Bounds on the magnetization curve of the spin-1 Heisenberg antiferromagnet on the rectangular lattice, J = (1, 1/3)

Spins 1 sit on the infinite rectangular lattice (a square lattice of coupled chains). Its 2D cell has one site (A), and A(1,0) is A shifted by (1,0) cells. Each cell's two bonds form two symmetry classes:
class 1, J₁ = 1: A–A(1,0) (making chains)
class 2, J₂ = 1/3: A–A(0,1) (making chains)
H = Σ J Sᵢ·Sⱼ − h Σ Sᶻᵢ counts each bond once, with ħ = 1. Bound the ground-state energy per site e at every h ≥ 0, and the field h* at which all spins become polarized.

Decimal bounds and ranges are rounded outwards (lower ends down, upper ends up). Gaps and the trial energy's size come from the rounded bounds.

Let c₁, c₂ be the mean of ⟨S·S⟩ over each class, and m that of ⟨Sᶻ⟩. Then e = c₁ + (1/3)c₂ − hm. A piece with total spin T has Tᶻ ≤ T, so any rising line under its levels, plotted against T, is an operator inequality in Tᶻ. Averaged over the piece's symmetry copies, it holds for these means in any state. S₁, S₂, … are a piece's spins as listed, and a sum of spins shares its letter with its quantum number.

The bond A–A(1,0) has levels −2, −1, 1 at T = 0, 1, 2, so c₁ ≥ max[−2, 2m − 2, 4m − 3].
The bond A–A(0,1) likewise gives c₂ ≥ max[−2, 2m − 2, 4m − 3].
(a) On the three-arm star {A, A(1,0), A(−1,0), A(0,1)}, K = S₂+S₃+S₄ and T = S₁+K give S₁·K = (1/2)T(T+1) − (1/2)K(K+1) − 1. Its lowest level for each T is −2, −3, −4, −1, 3 at T = 0, 1, 2, 3, 4, and Tᶻ averages to 4m. So
  2c₁ + c₂ ≥ max[−4, 12m − 10, 16m − 13].
(b) On the square {A, A(1,1), A(1,0), A(0,1)} (opposite corners first), K = S₁+S₂, L = S₃+S₄ and T = K+L give K·L = (1/2)T(T+1) − (1/2)L(L+1) − (1/2)K(K+1). Its lowest level for each T is −6, −5, −3, 0, 4 at T = 0, 1, 2, 3, 4, and Tᶻ averages to 4m. So
  2c₁ + 2c₂ ≥ max[−6, 4m − 6, 8m − 7, 12m − 9, 16m − 12].
(c) On the two-arm star {A, A(1,0), A(−1,0)}, K = S₂+S₃ and T = S₁+K give S₁·K = (1/2)T(T+1) − (1/2)K(K+1) − 1. Its lowest level for each T is −2, −3, −1, 2 at T = 0, 1, 2, 3, and Tᶻ averages to 3m. So
  2c₁ ≥ max[−3, 6m − 5, 9m − 7].

Minimizing e under these, with c₁ ≤ 1, c₂ ≤ 1 and |m| ≤ 1, gives a broken line:
h | optimal c₁, c₂ | optimal m | e ≥
0 to 8/3 | −3/2, −1 | 1/4 | −11/6 − (1/4)h
8/3 to 14/3 | −1, −1/2 | 1/2 | −7/6 − (1/2)h
14/3 to 16/3 | 0, 0 | 3/4 | −(3/4)h
above 16/3 | 1, 1 | 1 | 4/3 − h
As e is concave in h, and its slope is at least −1, only the corners need proof, each by a positive combination of the inequalities:
  h = 0: e = (1/3)(2c₁ + c₂) + (1/3)c₁ ≥ −4/3 − 1/2 = −11/6
  h = 8/3: e = (2/3)(c₁ − 2m) + (1/3)(c₁ + c₂ − 4m) ≥ −4/3 − 7/6 = −5/2
  h = 14/3: e = (2/3)(c₁ − 4m) + (1/3)(c₁ + c₂ − 6m) ≥ −2 − 3/2 = −7/2
  h = 16/3: e = (c₁ − 4m) + (1/3)(c₂ − 4m) ≥ −3 − 1 = −4

Trial states give upper bounds. In the cone state the spins have an azimuth advancing by 180° and 180° per cell along the axes, and one polar angle θ. So e ≤ −(4/3) sin²θ + (4/3) cos²θ − h cos θ, which is least at cos θ = (3/16)h, up to 1.
State 1 has all spins up: c₁ = 1, c₂ = 1 and m = 1, so e ≤ 4/3 − h.

The pieces are added one at a time below. Gaps are relative to 1.333, the size of the trial energy at h = 0. The last column is what the inequalities allow once e is at most the trial energy, before that is rounded.
h | e ≥ from bonds | with (a) | with (b) | with (c) | e ≤ | gap | m over its saturated value
0 | −2.667 | −2.000 | −2.000 | −1.834 | −1.333 (cone) | 38% | ≤ 0.44
1 | −2.667 | −2.112 | −2.084 | −2.084 | −1.427 (cone) | 49% | ≤ 0.57
2 | −2.667 | −2.445 | −2.334 | −2.334 | −1.708 (cone) | 47% | ≤ 0.68
3 | −2.834 | −2.834 | −2.667 | −2.667 | −2.177 (cone) | 37% | 0.11 to 0.79
4 | −3.334 | −3.334 | −3.167 | −3.167 | −2.833 (cone) | 25% | 0.25 to 0.88
5 | −3.834 | −3.834 | −3.750 | −3.750 | −3.677 (cone) | 5.5% | 0.53 to 0.97

Above h = 16/3 the lower bound equals the polarized state's energy, so h* ≤ 16/3 < 5.334. The cone is lower than that state up to h = 16/3. So h* = 16/3 exactly.